Building the Kantorovich potential of three dipoles on 12 sites of a square lattice

A finite lattice model has three dipoles, at most one per site. The sites are A (2,0), B (3,0), C (4,0), D (1,1), E (2,1), F (3,1), G (4,1), H (0,2), J (1,2), K (3,2), L (4,2), M (2,3):

      A B C
    D E F G
  H J   K L
      M

The dipolar pair energy 400/r³ is rounded to w = 400, 141, 50, 36, 18, 15, 13, 9, 6, 6, 4 at squared distances r² = 1, 2, 4, 5, 8, 9, 10, 13, 16, 17, 20. The mean occupations are ρ = A 0.1, B 0.2, C 0.3, D 0.1, E 0.2, F 0.2, G 0.4, H 0.1, J 0.1, K 0.4, L 0.6, M 0.3. A plan is a mixture of configurations (lists of occupied sites) with these means, and V is the least mean repulsion of any plan. No quantum state with these occupations has less.

The pair energies are
    B   C   D   E   F   G   H   J   K   L   M
A 400  50 141 400 141  36  18  36  36  18  15
B     400  36 141 400 141   9  18  50  36  13
C          13  36 141 400   4   9  36  50   9
D             400  50  15 141 400  36  13  36
E                 400  50  36 141 141  36  50
F                     400  13  36 400 141  36
G                           6  13 141 400  18
H                             400  15   6  36
J                                  50  15 141
K                                     400 141
L                                          36

Given any potential u on the sites, call a configuration's repulsion minus its sum of u its net energy. If c is the lowest of the 220 net energies, averaging gives V ≥ c + Σ u_i ρ_i. Start from u = 0. The lowest configuration is AHL, so V ≥ c = 18 + 18 + 6 = 42.

If every lowest configuration has at most k dipoles in a set S, but ρ(S) > k, raising u on S by δ gains δ(ρ(S) − k), until a fuller configuration ties. Each step scans many sets for an S with a large gain. It lists the configurations that are lowest, then one that ties with them soonest and its present net energy.
1. S = FGKL has ρ = 1.6 but gets 1 from AHL. FHL has 2 there, at 160, so δ = 118. Now u = (0, 0, 0, 0, 0, 118, 118, 0, 0, 118, 118, 0), c = −76, V ≥ 112.8.
2. S = BCEFGKLM has ρ = 2.6 but gets at most 2 from AHL, FHL. BLM has 3 there, at 85 − 118 = −33, so δ = 43. Now u = (0, 43, 43, 0, 43, 161, 161, 0, 0, 161, 161, 43), c = −162, V ≥ 138.6.
3. S = ABCDEFGJ has ρ = 1.6 but gets 1 from BLM, FHL. AGM has 2 there, at 69 − 161 − 43 = −135, so δ = 27. Now u = (27, 70, 70, 27, 70, 188, 188, 0, 27, 161, 161, 43), c = −189, V ≥ 154.8.
4. S = BCFGKL has ρ = 2.1 but gets at most 2 from AGM, BJL, BLM, DGM, FHL. BGK has 3 there, at 332 − 70 − 188 − 161 = −87, so δ = 102. Now u = (27, 172, 172, 27, 70, 290, 290, 0, 27, 263, 263, 43), c = −393, V ≥ 165.
5. S = AE has ρ = 0.3 but gets none from BGK, BJL, BLM, CFL, FHL. CEL has 1 there, at 122 − 172 − 70 − 263 = −383, so δ = 10. Now u = (37, 172, 172, 27, 80, 290, 290, 0, 27, 263, 263, 43), c = −393, V ≥ 168.
6. S = AEFGM has ρ = 1.2 but gets at most 1 from BGK, BJL, BLM, CEL, CFL, FHL. FLM has 2 there, at 213 − 290 − 263 − 43 = −383, so δ = 10. Now u = (47, 172, 172, 27, 90, 300, 300, 0, 27, 263, 263, 53), c = −403, V ≥ 170.
7. S = ADJ has ρ = 0.3 but gets none from BGK, BLM, CEL, CFL, FHL, FLM. DGK has 1 there, at 192 − 27 − 300 − 263 = −398, so δ = 5. Now u = (52, 172, 172, 32, 90, 300, 300, 0, 32, 263, 263, 53), c = −403, V ≥ 171.5.
8. S = CGJM has ρ = 1.1 but gets at most 1 from BGK, BLM, CEL, CFL, DGK, FHL, FJL, FLM. CJL has 2 there, at 74 − 172 − 32 − 263 = −393, so δ = 10. Now u = (52, 172, 182, 32, 90, 300, 310, 0, 42, 263, 263, 63), c = −413, V ≥ 172.5.
9. S = H has ρ = 0.1 but gets none from BGK, BLM, CEL, CFL, CJL, CLM, DGK, FJL, FLM. GHK has 1 there, at 162 − 310 − 263 = −411, so δ = 2. Now u = (52, 172, 182, 32, 90, 300, 310, 2, 42, 263, 263, 63), c = −413, V ≥ 172.7.
10. S = A has ρ = 0.1 but gets none from BGK, BLM, CEL, CFL, CJL, CLM, DGK, FJL, FLM, GHK. AGK has 1 there, at 213 − 52 − 310 − 263 = −412, so δ = 1. Now u = (53, 172, 182, 32, 90, 300, 310, 2, 42, 263, 263, 63), c = −413, V ≥ 172.8.

The lowest configurations can now be mixed into ρ, and such a plan attains the bound:
probability | configuration | repulsion | sum of u
0.2 | CEL | 36 + 50 + 36 = 122 | 535
0.1 | AGK | 36 + 36 + 141 = 213 | 626
0.1 | BGK | 141 + 50 + 141 = 332 | 745
0.1 | BLM | 36 + 13 + 36 = 85 | 498
0.1 | CLM | 50 + 9 + 36 = 95 | 508
0.1 | DGK | 15 + 36 + 141 = 192 | 605
0.1 | FJL | 36 + 141 + 15 = 192 | 605
0.1 | FLM | 141 + 36 + 36 = 213 | 626
0.1 | GHK | 6 + 141 + 15 = 162 | 575
Hence V = 0.2·122 + 0.1·213 + 0.1·332 + 0.1·85 + 0.1·95 + 0.1·192 + 0.1·192 + 0.1·213 + 0.1·162 = 172.8, which is 393.25 below the mean field, Σ_{i<j} w_ij ρ_i ρ_j = 566.05. Relative to that 393.25, the gap was 33% initially, 8.7% after step 2, 1.2% after step 5, 0.076% after step 8 and 0.025% after step 9.